Casimir bounds for Ni₉ as a polyhedron of 2 triangles, 3 quadrilaterals and 2 pentagons

All 9 sites are Ni²⁺ (s = 1). H = Σ J Sᵢ·Sⱼ over 14 bonds (model values, cm⁻¹):
J = 8 on 1–2, 1–4, 1–5, 2–3, 2–8, 3–4, 3–7, 4–5, 5–6, 5–9, 6–7, 6–9, 7–8, 8–9
Bound E₀, the lowest of its 19,683 energies, by splitting H into solvable pieces.

Bounds are rounded outwards (lower ones down, upper ones up). Gaps, the slack and its shares come from the printed numbers.

If H is a sum of pieces, E₀ is at least the sum of their lowest eigenvalues. S(A) sums the spins on the sites A, so S(A)² = Σ s(s+1) + 2Σ Sᵢ·Sⱼ. Two such spins of sizes a and b, coupled to c (written a ⊗ b → c), have S(A)·S(B) = [c(c+1) − a(a+1) − b(b+1)]/2. Images are under the 4 symmetries generated by (1 4)(2 3)(6 9)(7 8) and (1 6)(2 7)(3 8)(4 9).

Minimizing each bond, E₀ ≥ −14×8×1×(1 + 1) = −224. That would need S₅·S(1,4,6,9) = −4×2 = −8, below its minimum −5.

A star is a site with some of its neighbours. A linear program shares the couplings among stars:
  4 S₅·S(1,4,6,9) ≥ −4×1×(4 + 1) = −20
  4 S₁·S(2,4,5) ≥ −4×1×(3 + 1) = −16; likewise S₄·S(1,3,5), S₆·S(5,7,9) and S₉·S(5,6,8)
  4 S₂·S(1,3,8) ≥ −4×1×(3 + 1) = −16; likewise S₃·S(2,4,7), S₇·S(3,6,8) and S₈·S(2,7,9)
Pairs in several pieces get their full J: 2×4 = 8 on 1–2, 1–4, 1–5, 2–3, 2–8 (and pairs equivalent by symmetry). So E₀ ≥ −20 − 4×16 − 4×16 = −148. No weights do better: ⟨Sᵢ·Sⱼ⟩ = −1.75 on 1–2, 3–4, 6–7, 8–9; −1 on 1–4, 2–3, 6–9, 7–8; −1.25 on 1–5, 2–8, 3–7, 4–5, 5–6, 5–9 obeys all such inequalities at this energy. But it makes S(1,4,5)² = 6 + 2×(−1 − 2×1.25) = −1, below its minimum 0.

Adding triangles:
  4 S(1,4,5)² ≥ 0; likewise S(5,6,9)²
  4 S₂·S(1,3) ≥ −4×1×(2 + 1) = −12; likewise S₃·S(2,4), S₇·S(6,8) and S₈·S(7,9)
  4 S₂·S(1,8) ≥ −4×1×(2 + 1) = −12; likewise S₃·S(4,7), S₇·S(3,6) and S₈·S(2,9)
Pairs in several pieces get their full J: 2×4 = 8 on 1–2, 2–3, 2–8 (and pairs equivalent by symmetry). Subtract the squares' s(s+1) terms, 24×2 = 48. So E₀ ≥ −4×12 − 4×12 − 48 = −144. Bicliques such as S(1,3)·S(2,4) gain nothing.

S(A)², S(B)² and S(A)·S(B) commute, so mixed pieces are solvable too, bonded or not:
  3 S₅·S(1,2,3,4,6,7,8,9) + (4/3) S(1,2,3,4,6,7,8,9)² is least at 1 ⊗ 1 → 0: 3×(−2) + (4/3)×2 = −10/3
  −(7/3) S₁·S(3,6,7,8,9) + (5/6) S(3,6,7,8,9)² is least at 1 ⊗ 1 → 2: −(7/3)×1 + (5/6)×2 = −2/3 [4 images]
  −2 S₂·S(4,5,6,7,9) + (1/2) S(4,5,6,7,9)² is least at 1 ⊗ 2 → 3: −2×2 + (1/2)×6 = −1 [4 images]
  −2 S(2,7)·S(4,5,9) − (5/6) S(2,7)² + S(4,5,9)² is least at 2 ⊗ 2 → 4: −2×4 − (5/6)×6 + 6 = −7 [2 images]
  −S(1,8)·S(3,6) + (1/3) S(1,8)² + (1/3) S(3,6)² is least at 2 ⊗ 2 → 4: −4 + (1/3)×6 + (1/3)×6 = 0 [2 images]
  S₂·S(1,3,8) + (1/6) S(1,3,8)² is least at 1 ⊗ 3 → 2: (−4) + (1/6)×12 = −2 [4 images]
  −S₁·S₆ ≥ −1×1 = −1; likewise S₄·S₉
Pairs in several pieces get their full J: 8/3 + 2×5/3 + 2×1 = 8 on 1–2, 1–4, 2–3, 2–8; 8/3 + 2×5/3 + 1 + 1/3 − 1 − 2×2 − 7/3 = 0 on 1–3; 3 + 2 + 3×1 = 8 on 1–5; 8/3 + 2 + 2×1 − 2×1 − 2×7/3 = 0 on 1–6; 8/3 + 5/3 − 2 − 7/3 = 0 on 1–7; 8/3 + 5/3 + 1 + 2/3 + 1/3 − 2×2 − 7/3 = 0 on 1–8; 8/3 + 2×1 − 2×7/3 = 0 on 1–9; 3 + 1 − 2×2 = 0 on 2–5; 8/3 + 2×5/3 + 2×1/3 − 1 − 5/3 − 2×2 = 0 on 2–7 (and pairs equivalent by symmetry). Subtract the squares' s(s+1) terms, (134/3)×2 = 268/3. So E₀ ≥ −10/3 − 4×2/3 − 4×1 − 2×7 − 4×2 − 2×1 − 268/3 = −370/3.

Any state's mean energy bounds E₀ from above. A collinear state with 2, 4, 7, 9 down frustrates 1–5, 5–6 and gives −12×8 + 2×8 = −80. In a coupled state Sᵢ acts as gᵢS(A) (projection theorem), with g = 1 at first. Joining A to B adds the energy K times the product S(A)·S(B), where K = Σ J gᵢgⱼ over the bonds between them:
  Align S(1,6) to 2: g = 1/2.
  Align S(2,7,9) to 3: g = 1/3.
  S(1,6) with S₅, 2 ⊗ 1 → 2: product (6 − 6 − 2)/2 = −1, K = 2×8×(1/2) = 8, energy −8; g scales by (6 − 1)/6 = 5/6 and 1/6.
  S(1,5,6) with S₃, 2 ⊗ 1 → 3: product (12 − 6 − 2)/2 = 2, K = 0, energy 0; g scales by (6 + 2)/12 = 2/3 and 1/3.
  S(2,7,9) with S₈, 3 ⊗ 1 → 2: product (6 − 12 − 2)/2 = −4, K = 3×8×(1/3) = 8, energy −32; g scales by (12 − 4)/6 = 4/3 and −1/3.
  S(2,7,8,9) with S₄, 2 ⊗ 1 → 3: product (12 − 6 − 2)/2 = 2, K = 0, energy 0; g scales by (6 + 2)/12 = 2/3 and 1/3.
  S(1,3,5,6) with S(2,4,7,8,9), 3 ⊗ 3 → 0: product (0 − 12 − 12)/2 = −12, K = 3×8×(5/18)×(8/27) + 8×(5/18)×(1/3) + 2×8×(8/27)×(1/3) + 8×(1/3)×(1/3) + 8×(1/9)×(1/3) + 8×(1/9)×(8/27) = 1396/243, energy −5584/81.
So E₀ ≤ −8 − 32 − 5584/81 = −8824/81, with S = 0.

method | certified E₀ | relative gap to −117.26
14 bonds | ≥ −224.00 | 91%
+ 43 stars | ≥ −148.00 | 26%
+ 2 triangles | ≥ −144.00 | 23%
+ 3 bicliques | ≥ −144.00 | 23%
19 pieces as above | ≥ −123.34 | 5.2%
best mixed pieces found (0.2 s) | ≥ −122.59 | 4.5%
SDP, ⟨O†O⟩ ≥ 0 for O linear in the spins (12 moments, <0.1 s) | ≥ −171.31 | 46%
SDP, O quadratic (198 moments, 0.2 s) | ≥ −119.51 | 1.9%
collinear | ≤ −80.00 | 32%
coupled | ≤ −108.93 | 7.1%
diagonalization (blocks ≤ 750, 0.5 s) | −117.27 to −117.26 | 0

Uncertified ⟨Sᵢ·Sⱼ⟩, averaged over images, in the ground state (coupled state in brackets): −1.301 (−1.160) on 1–2, −1.071 (−1.049) on 1–4, −0.589 (−0.460) on 1–5, −1.264 (−1.259) on 2–3, −1.213 (−1.259) on 2–8. The last split's slack, −117.26 + 123.34 = 6.08, divides among its pieces by how far their means in that state (from unrounded correlations) exceed their minima:
piece | mean | minimum | share with images
−(7/3) S₁·S(3,6,7,8,9) + (5/6) S(3,6,7,8,9)² | 0.09 | −2/3 | 50%
−2 S(2,7)·S(4,5,9) − (5/6) S(2,7)² + S(4,5,9)² | −6.45 | −7 | 18%
−2 S₂·S(4,5,6,7,9) + 0.5 S(4,5,6,7,9)² | −0.80 | −1 | 13%
−S(1,8)·S(3,6) + (1/3) S(1,8)² + (1/3) S(3,6)² | 0.24 | 0 | 8%
−S₁·S₆ | −0.81 | −1 | 6%
S₂·S(1,3,8) + (1/6) S(1,3,8)² | −1.933 | −2 | 4%
3 S₅·S(1,2,3,4,6,7,8,9) + (4/3) S(1,2,3,4,6,7,8,9)² | −10/3 | −10/3 | 0%
Rounding makes the shares total 99%.

Diagonalization finds S = 0 for the ground state. It puts other total spins, led by 1, above −112.39, so at least 4.87 cm⁻¹ higher.